From DQ towards DQG, one inequality at a time: triplet p-xylylene (C₈H₈), (8e, 8o)

The model geometry, chosen for the triplet, is planar D2h, with these bond lengths in Å: C1–C2, C5–C6 1.41; C2–C3, C2–C8, C4–C5, C5–C7 1.41; C3–C4, C7–C8 1.38; C1–H1, C1–H2, C6–H5, C6–H6 1.07; C3–H3, C4–H4, C7–H7, C8–H8 1.08. Angles: C4–C3–C2 121°, H3–C3–C2 119°, H1–C1–C2 121°. H is the Coulomb Hamiltonian of 8 electrons in the 8 natural orbitals of a ³B₁u CASSCF/6-31G solution, with 24 inner orbitals (8 ag, 4 b₃g, 7 b₁u, 5 b₂u) kept full. This finite model is defined by its integrals in double precision, and its lower bounds say nothing about the continuum.

Orbitals (D2h labels; main atomic weights):
1 (b₃u): π(C–C); C3/C4/C7/C8 2p 61%, C2/C5 2p 34%
2 (b₂g): π(C–C); C2/C5 2p 59%, C3/C4/C7/C8 2p 23%
3 (b₁g): π(C3–C4, C7–C8); C3/C4/C7/C8 2p 100%
4 (b₃u): nonbonding π; C1/C6 2p 78%, C3/C4/C7/C8 2p 16%
5 (b₂g): nonbonding π; C1/C6 2p 77%, C3/C4/C7/C8 2p 17%
6 (au): π*(C3–C4, C7–C8); C3/C4/C7/C8 2p 99%
7 (b₃u): π*(C–C); C2/C5 2p 61%, C3/C4/C7/C8 2p 22%
8 (b₂g): π*(C–C); C3/C4/C7/C8 2p 60%, C2/C5 2p 36%

The determinant Φ with occupations |22211000⟩ and unpaired spins up lies at −307.4074 hartree. E is H's lowest triplet eigenvalue, in millihartree (mEh) from there, and −E will be called the correlation energy. Starting from the DQ lower bound, how much does each short violated inequality of type G buy?

Energy bounds are rounded outwards (lower ones down, upper ones up). The gaps and percentages that follow come from the printed numbers.

⟨H⟩ is linear in the one- and two-electron density matrices (the moments), so its minimum under conditions that every state obeys is a lower bound, here certified in interval arithmetic. The minimizing moments are called the optimum. With annihilators a, occupations n = a†a and their total N, ⟨B†B⟩ ≥ 0 for any linear combination B of monomials aa (D), a†a† (Q) or a†a (G). With S_z = S = 1, the sum rules are ⟨X(N↑ − 5)⟩ = ⟨X(N↓ − 3)⟩ = ⟨XS₊⟩ = 0 for X = 1 or a†a.

Full CI (596 ³B₁u functions) gives a state Ψ with the leading weights |22211000⟩ 0.825, |22011200⟩ 0.021, |21220010⟩ 0.021, |22120100⟩ 0.020, |21111110⟩ 0.017, |12111101⟩ 0.011 and occupations 1.952, 1.895, 1.871, 1.045, 0.957, 0.130, 0.105, 0.044. Ψ proves E ≤ −91.39 and is numerically exact, so a lower bound's gap to that is its own slack. DQ gives E ≥ −671.4, a gap of 635% of the correlation energy, and DQG gives E ≥ −106.91 (17%, in 0.5 s). Each step below finds a few monomials that expose a violation in the last optimum, imposes the condition on all their combinations (a small block of its matrix), and minimizes again. Progress is given as a share of the way from DQ to DQG. Moments are uncertified, and those of the DQ optimum include the occupations 1.000, 1.000, 1.000, 1.000, 1.000, 1.000, 1.000, 1.000.

Step 1. The optimum violates G on orbitals 5 [nonbonding π] and 7 [π*(C–C)]. For B = a†₅↑a₇↓, B†B = (1−n₅↑)n₇↓ = n₇↓ − n₅↑n₇↓ has the mean 0.009 in Ψ, but −0.744 in that optimum. Then E ≥ −671.4, with no visible gain.

Step 2. The optimum violates G on orbitals 5 [nonbonding π] and 7 [π*(C–C)]. For B = a†₇↑a₅↓, B†B = n₅↓(1−n₇↑) = n₅↓ − n₅↓n₇↑ has the mean 0.010 in Ψ, but −0.729 in that optimum. Then E ≥ −671.3, up by 0.1, and 0.02% of the way.

Step 3. The optimum violates G on orbitals 1 [π(C–C)], 3 [π(C3–C4, C7–C8)], 6 [π*(C3–C4, C7–C8)] and 8 [π*(C–C)]. Take B₁ = a†₁↓a₈↑ and B₂ = a†₃↓a₆↑.
rounded mean of | Ψ | after step 2
B₁†B₁ = (1−n₁↓)n₈↑ = n₈↑ − n₁↓n₈↑ | 0.016 | 0.335
B₂†B₂ = (1−n₃↓)n₆↑ = n₆↑ − n₃↓n₆↑ | 0.074 | −0.125
B₁†B₂ = a†₈↑a₁↓a†₃↓a₆↑ = −a†₃↓a†₈↑a₆↑a₁↓ | 0.032 | 0.665
The last column's −0.125 for B₂ is already impossible, and the cross term makes it worse. For B = B₁ − B₂, ⟨B†B⟩ = 0.335 − 0.125 − 2×0.665 = −1.120, against 0.026 in Ψ. Then E ≥ −670.7, up by 0.6, and 0.1% of the way.

Step 4. The optimum violates G on orbitals 4 [nonbonding π] and 7 [π*(C–C)]. For B = a†₄↑a₇↓, B†B = (1−n₄↑)n₇↓ = n₇↓ − n₄↑n₇↓ has the mean 0.001 in Ψ, but −0.685 in that optimum. Then E ≥ −670.7, with no visible gain.

Step 5. The optimum violates G on orbitals 2 [π(C–C)], 5 [nonbonding π] and 8 [π*(C–C)]. Take B₁ = a†₈↑a₅↓ and B₂ = a†₂↑a₅↓.
rounded mean of | Ψ | after step 4
B₁†B₁ = n₅↓(1−n₈↑) = n₅↓ − n₅↓n₈↑ | 0.017 | −0.123
B₂†B₂ = (1−n₂↑)n₅↓ = n₅↓ − n₂↑n₅↓ | 0.001 | −0.199
B₁†B₂ = −n₅↓a†₂↑a₈↑ | 0.001 | −0.508
The last column's −0.199 for B₂ is already impossible, and the cross term makes it worse. For B = B₁ + B₂, ⟨B†B⟩ = −0.123 − 0.199 − 2×0.508 = −1.338, against 0.020 in Ψ. Then E ≥ −670.1, up by 0.6, and 0.2% of the way.

Step 6. The optimum violates G on orbitals 3 [π(C3–C4, C7–C8)] and 6 [π*(C3–C4, C7–C8)]. Take B₁ = a†₆↑a₃↓ and B₂ = a†₃↑a₆↓.
rounded mean of | Ψ | after step 5
B₁†B₁ = n₃↓(1−n₆↑) = n₃↓ − n₃↓n₆↑ | 0.902 | 0.002
B₂†B₂ = (1−n₃↑)n₆↓ = n₆↓ − n₃↑n₆↓ | 0.032 | −0.009
B₁†B₂ = a†₃↓a₆↑a†₃↑a₆↓ = −a†₃↑a†₃↓a₆↓a₆↑ | 0.148 | 0.696
The last column's −0.009 for B₂ is already impossible, and the cross term makes it worse. For B = B₁ − B₂, ⟨B†B⟩ = 0.002 − 0.009 − 2×0.696 = −1.399, against 0.638 in Ψ. Then E ≥ −669.6, up by 0.5, and 0.3% of the way.

Step 7. The optimum violates G on orbitals 1, 2 [π(C–C)] and 4, 5 [nonbonding π]. Take B₁ = a†₄↓a₅↓ and B₂ = a†₁↑a₂↑.
rounded mean of | Ψ | after step 6
B₁†B₁ = (1−n₄↓)n₅↓ = n₅↓ − n₄↓n₅↓ | 0.019 | 0.369
B₂†B₂ = (1−n₁↑)n₂↑ = n₂↑ − n₁↑n₂↑ | 0.018 | −0.101
B₁†B₂ = a†₅↓a₄↓a†₁↑a₂↑ = a†₁↑a†₅↓a₄↓a₂↑ | −0.001 | 0.681
The last column's −0.101 for B₂ is already impossible, and the cross term makes it worse. For B = B₁ − B₂, ⟨B†B⟩ = 0.369 − 0.101 − 2×0.681 = −1.094, against 0.039 in Ψ. Then E ≥ −666.5, up by 3.1, and 0.9% of the way.

Step 8. The optimum violates G on orbitals 1 [π(C–C)], 3 [π(C3–C4, C7–C8)], 6 [π*(C3–C4, C7–C8)] and 8 [π*(C–C)]. Take B₁ = a†₁↑a₃↓ and B₂ = a†₈↑a₆↓.
rounded mean of | Ψ | after step 7
B₁†B₁ = (1−n₁↑)n₃↓ = n₃↓ − n₁↑n₃↓ | 0.010 | 0.009
B₂†B₂ = n₆↓(1−n₈↑) = n₆↓ − n₆↓n₈↑ | 0.037 | −0.002
B₁†B₂ = a†₃↓a₁↑a†₈↑a₆↓ = a†₃↓a†₈↑a₆↓a₁↑ | 0.006 | 0.552
The last column's −0.002 for B₂ is already impossible, and the cross term makes it worse. For B = B₁ − B₂, ⟨B†B⟩ = 0.009 − 0.002 − 2×0.552 = −1.097, against 0.035 in Ψ. Then E ≥ −641.5, up by 25.0, and 5.3% of the way.

Step 9. The optimum violates G on orbitals 3 [π(C3–C4, C7–C8)] and 6 [π*(C3–C4, C7–C8)]. For B = a†₃↓a₆↓, B†B = (1−n₃↓)n₆↓ = n₆↓ − n₃↓n₆↓ has the mean 0.034 in Ψ, but −0.375 in that optimum. Then E ≥ −641.4, up by 0.1, and 5.3% of the way.

Step 10. The optimum violates G on orbitals 3 [π(C3–C4, C7–C8)] and 6 [π*(C3–C4, C7–C8)]. For B = a†₃↑a₆↑, B†B = (1−n₃↑)n₆↑ = n₆↑ − n₃↑n₆↑ has the mean 0.034 in Ψ, but −0.375 in that optimum. Then E ≥ −641.3, up by 0.1, and 5.3% of the way.

Some later steps, taken in the same way:
step | type | the block's lowest eigenvalue | E ≥ | of the way | gap over −E
15 | G | −0.36 | −619.4 | 9.2% | 578%
20 | G | −0.30 | −604.5 | 12% | 561%
30 | G | −0.31 | −575.6 | 17% | 530%
40 | G | −0.24 | −557.7 | 20% | 510%

At step 10, withdrawing the block of step 1, 2, 3, 4, 5, 6, 7, 8, 9 or 10 would cost under 0.1, 2.3, under 0.1, under 0.1, 2.3, 24.2, 2.1, 25.0, 0.1 or 0.1 mEh. After step 40, the whole matrix still has an eigenvalue of −2.0 in G.